The mixture A₂B in a three-dimensional trap, with Coulomb forces

Two bosons A of mass 1 and one particle B of mass 6 move in ℝ³, each with p²/2m + ½mx² (ħ = ω = 1). A pair at distance r has V = 2.25/r for AA and V = 1.5/r for AB. E is the ground-state energy.

Bounds, including those on the pairs' levels, are rounded outwards (lower ones down, upper ones up). The gap and its percentage come from the printed numbers.

The total mass is 2 + 6 = 8. Post's identity makes H − 3/2 a sum of pair terms ½wp² + ½kr² + V, with k = mm′/8 and w = (m + m′)²/(8mm′). Bazley's projection certifies their levels.
pair | number | k | w | √(wk) | first order | level ≥
AA | 1 | 1/8 | 1/2 | 0.2500 | 0.3750 + 1.7952 | 1.5119
AB | 2 | 3/4 | 49/48 | 0.8750 | 1.3125 + 1.5670 | 2.6239
So E ≥ 1.5 + 1.5119 + 2 × 2.6239 = 8.2597.

The internal kinetic energy of A₂ can be reshared, since any normalized mix of pᵢ − P/N, pⱼ − P′/N′ and two species' relative momentum is conjugate to r, with P and P′ their total momenta. A share s from N bosons of total mass M gives like pairs w = 4s/M, and n unlike pairs √w = Σ√(s(N − 1)²/Mn) + √((M + M′)²/8MM′n). A gives 0.2 (was 1/4) to AA and 0.8 (was 3/4) to AB (0.34 s to optimize).
pair | w, rounded down | √(wk) | first order | level ≥
AA | 0.2 × 2 ≥ 0.40000 | 0.2236 | 0.3354 + 1.8982 | 1.4875
AB | [√(0.8 × 1/4) + √(1/3)]² ≥ 1.0497 | 0.88729 | 1.3309 + 1.5561 | 2.6371
Now E ≥ 1.5 + 1.4875 + 2 × 2.6371 = 8.2617.

From above take exp(−½Σar²), with a = −0.024 for AA and 0.52 for AB. A pair has ⟨r²⟩ = (3/2)R and ⟨1/r⟩ = 2/√(πR), where R is its resistance in a network of conductances a. Modes within A have stiffness −2 × 0.024 + 1 × 0.52 = 0.472. Energies are rounded up.
pair | R | (3/4)a(1/m + 1/m′) | (3/4)kR | ⟨V⟩ | all such pairs
AA | 2/0.472 ≈ 4.2373 | −0.0360 | 0.3973 | 1.2334 | 1.5947
AB | (1/2)/0.472 + 1/1.040 ≈ 2.0209 | 0.4550 | 1.1368 | 1.1907 | 5.5650
With the centre of mass, E ≤ 8.6597.

So 8.2617 ≤ E ≤ 8.6597. The gap 0.3980 is 11% of the trial state's Σ|⟨V⟩| = 3.61, and resharing gained little. Gaussians of the unrounded widths overshoot the reshared levels by totals of 0.2140 for AA and 0.1599 for AB, leaving 0.0241 for the trial state's extra kinetic energy and rounding.

Scaling every V gives:
V for AB | A's share to AB | Post | reshared | upper
0.3/r | 0.83 | 5.410 | 5.415 | 5.446
6/r | 0.77 | 15.533 | 15.533 | 17.396